Exactly solvable pieces for the mixed-spin (2, 1/2) Heisenberg model on the centred pyrochlore lattice, J = (1, 1/2)

Spins 2 (A sites) and 1/2 (B sites) sit on the infinite centred pyrochlore lattice (an extra site inside every tetrahedron). Its 3D cell has six sites (A1 to A4, B1, B2), and A2(0,1,0) is A2 shifted by (0,1,0) cells. Each cell's 20 bonds form two symmetry classes:
class 1, J₁ = 1: A1–A2, A1–A2(0,1,0), A1–A3, A1–A3(1,0,0), A1–A4, A1–A4(0,0,−1), A2–A3, A2–A3(1,−1,0), A2–A4, A2–A4(0,−1,−1), A3–A4, A3–A4(−1,0,−1) (making a connected net)
class 2, J₂ = 1/2: A1–B1, A1–B2, A2–B1(0,−1,0), A2–B2, A3–B1(−1,0,0), A3–B2, A4–B1(0,0,1), A4–B2 (spokes, making a connected net)
H = Σ J Sᵢ·Sⱼ counts each bond once, with ħ = 1. Bound the ground-state energy per site, e.

Decimal bounds are rounded outwards (lower ones down, upper ones up). Gaps and percentages come from the printed numbers.

Let cₖ be the mean of ⟨S·S⟩ over class k. The classes have 2 and 4/3 bonds per site, so e = 2c₁ + (2/3)c₂. An operator inequality on a small piece, averaged over its symmetry copies, constrains c₁ and c₂ in any state. Minimizing e under such constraints gives a lower bound. A piece's sites are numbered as listed, and a sum of spins shares its letter with its quantum number.

Single bonds allow −6 ≤ c₁ ≤ 4 for spins 2 and 2 and −3/2 ≤ c₂ ≤ 1 for spins 1/2 and 2, so e ≥ −13, with the optimum c = (−6, −3/2).

Stars.
(a) On the eight-arm star {A1, B1, B2, A2, A3, A4, A2(0,1,0), A3(1,0,0), A4(0,0,−1)}, K = S₂+…+S₉ and T = S₁+K give S₁·K = (1/2)T(T+1) − (1/2)K(K+1) − 3, with minimum −28 at (K, T) = (13, 11) (next −26 at (12, 10), then −24 at (11, 9)). Its bonds 1–4, 1–5, 1–6, 1–7, 1–8, 1–9 (class 1) and 1–2, 1–3 (class 2) give 6c₁ + 2c₂ ≥ −28, which the last optimum's −39 violates.
By (a), e = (1/3)(6c₁ + 2c₂) ≥ −28/3, now at c = (−13/3, −1).

Simplices.
(b) On the tetrahedron {A1, A2, A3, A4}, T = S₁+S₂+S₃+S₄ gives S₁·S₂ + S₁·S₃ + S₁·S₄ + S₂·S₃ + S₂·S₄ + S₃·S₄ = (1/2)T(T+1) − 12, with minimum −12 at T = 0 (next −11 at 1, then −9 at 2). Its six bonds of class 1 give 6c₁ ≥ −12, which the last optimum's −26 violates.
(c) On the 5-site simplex {B2, A1, A2, A3, A4}, T = S₁+…+S₅ gives (the sum of all pairs' products among S₁, S₂, S₃, S₄, S₅) = (1/2)T(T+1) − 99/8, with minimum −12 at T = 1/2 (next −21/2 at 3/2, then −8 at 5/2). Its bonds 2–3, 2–4, 2–5, 3–4, 3–5, 4–5 (class 1) and 1–2, 1–3, 1–4, 1–5 (class 2) give 6c₁ + 4c₂ ≥ −12, which the last optimum's −30 violates.
By (b) and (c), e = (1/6)(6c₁) + (1/6)(6c₁ + 4c₂) ≥ −2 − 2 = −4, now at c = (−2, 0).

Complete multipartite pieces gain nothing, as c = (−2, 0) still satisfies all 5 inequalities kept for these pieces, which aren't listed here.

Pieces with weighted inner bonds.
(d) On the 7-site piece {A1, A2, A3, A4, A2(0,1,0), A3(1,0,0), A4(0,0,−1)}, K = S₂+S₃+S₄, L = S₅+S₆+S₇, M = K+L and T = S₁+M give 3S₁·M + 2(S₅·S₆ + S₅·S₇ + S₆·S₇) + 2(S₂·S₃ + S₂·S₄ + S₃·S₄) = (3/2)T(T+1) − (3/2)M(M+1) + L(L+1) + K(K+1) − 45, with minimum −54 at (K, L, M, T) = (2, 2, 4, 2), (2, 3, 5, 3) and (3, 3, 6, 4) (next −52), up to swapping like groups of sites. Its twelve bonds of class 1, counted with their weights, give 30c₁ ≥ −54, which the last optimum's −60 violates.
(e) On the 9-site piece {A1, B1, A2(0,1,0), A3(1,0,0), A4(0,0,−1), B2, A2, A3, A4}, K = S₂+S₃+S₄+S₅, L = S₆+S₇+S₈+S₉, M = K+L and T = S₁+M give 5S₁·M + 4(S₆·S₇ + S₆·S₈ + S₆·S₉ + S₇·S₈ + S₇·S₉ + S₈·S₉) + 4(S₂·S₃ + S₂·S₄ + S₂·S₅ + S₃·S₄ + S₃·S₅ + S₄·S₅) = (5/2)T(T+1) − (5/2)M(M+1) + 2L(L+1) + 2K(K+1) − 90, with minimum −100 at (K, L, M, T) = (3/2, 3/2, 3, 1), (3/2, 5/2, 4, 2) and (5/2, 5/2, 5, 3) (next −96), up to swapping like groups of sites. Its twelve class-1 and eight class-2 bonds, counted with their weights, give 54c₁ + 34c₂ ≥ −100, which the last optimum's −108 violates.
By (d) and (e), e = (8/255)(30c₁) + (1/51)(54c₁ + 34c₂) ≥ −144/85 − 100/51 = −932/255, now at c = (−9/5, −7/85).

Trial states give upper bounds.
Point the spins in a plane, with A1 at 0°, A2 at 165°, A3 at 210°, A4 at 15°, B1 at 180°, B2 at 180°, and turn them by 315°, 195° and 180° per cell along the three axes. Then c₁ = (1/3)cos 0° + (1/3)cos 15° + (1/3)cos 30° + (1/3)cos 45° + (2/3)cos 150° + 2cos 165° and c₂ = (3/8)cos 15° + (1/8)cos 30° + (1/8)cos 165° + (3/8)cos 180°, so e ≤ −2.6758.
Put A3 and A4 down and A1, A2, B1 and B2 up in every cell. Then 8 of 12 and 4 of 8 bonds are antiparallel, so c = (−4/3, 0) and e ≤ −8/3 < −2.6666.
On each antiparallel bond, with i up and j down, now apply exp(−2iθ SˣᵢSʸⱼ), and write s = sin θ, u = cos θ. These gates commute, and a partner of spin S shortens a site's mean spin by u^(2S). Summing 2S over a site's partners gives m = 16 (A1, A2), 18 (A3, A4) and 8 (B1, B2). With g = uᵐ⁻¹, a gated bond's ⟨S·S⟩ is multiplied by gᵢgⱼ + s(gᵢ + gⱼ), and any other's by u^(2S) for each partner that its ends don't share:
  c₁ = (2/3)u¹⁶ + (2/3)u¹⁸ − (8/3)u³² − (8/3)su¹⁵ − (8/3)su¹⁷
  c₂ = (1/2)u⁸ − (1/2)u²⁴ − (1/2)su⁷ − (1/2)su¹⁷
At s = 0.08, c ≈ (−1.5491, −0.0526) and e ≤ −3.1332.

Each row keeps the pieces above it, except in the last column. Gaps run from the exact fractions above to the −3.1332 of the gated state, relative to its magnitude.
pieces added | inequalities kept for these pieces (the strongest for each left side) | e ≥ | gap | e ≥ from these and single bonds
single bonds | 4 | −13.0000 | 315% | −13.0000
stars | 6 | −9.3334 | 198% | −9.3334
simplices | 4 | −4.0000 | 28% | −4.0000
complete multipartite pieces | 5 | −4.0000 | 28% | −4.6667
pieces with weighted inner bonds | 158 | −3.6550 | 17% | −3.6550
The last column also rests on:
  6c₁ + 3c₂ ≥ −13, from equal weights on the triangular bipyramid {A2(0,1,0), A3(1,0,0), A4(0,0,−1), B1, A1}
  for complete multipartite pieces, e = (1/3)(−c₂) + (1/3)(6c₁ + 3c₂) ≥ −1/3 − 13/3 = −14/3
Of the inequalities kept in all rows together, 167 aren't printed above, as no bound in the table needs them.

So −3.6550 ≤ e ≤ −3.1332. The gated state leaves slack 7.5270 in (d) and 14.5602 in (e). Multiplied by 8/255 and 1/51, that is 45% and 55% of the gap of 0.5218. With e ≤ −3.1332, single bonds and the lettered inequalities force −1.800 ≤ c₁ ≤ −1.245; −0.963 ≤ c₂ ≤ 0.701.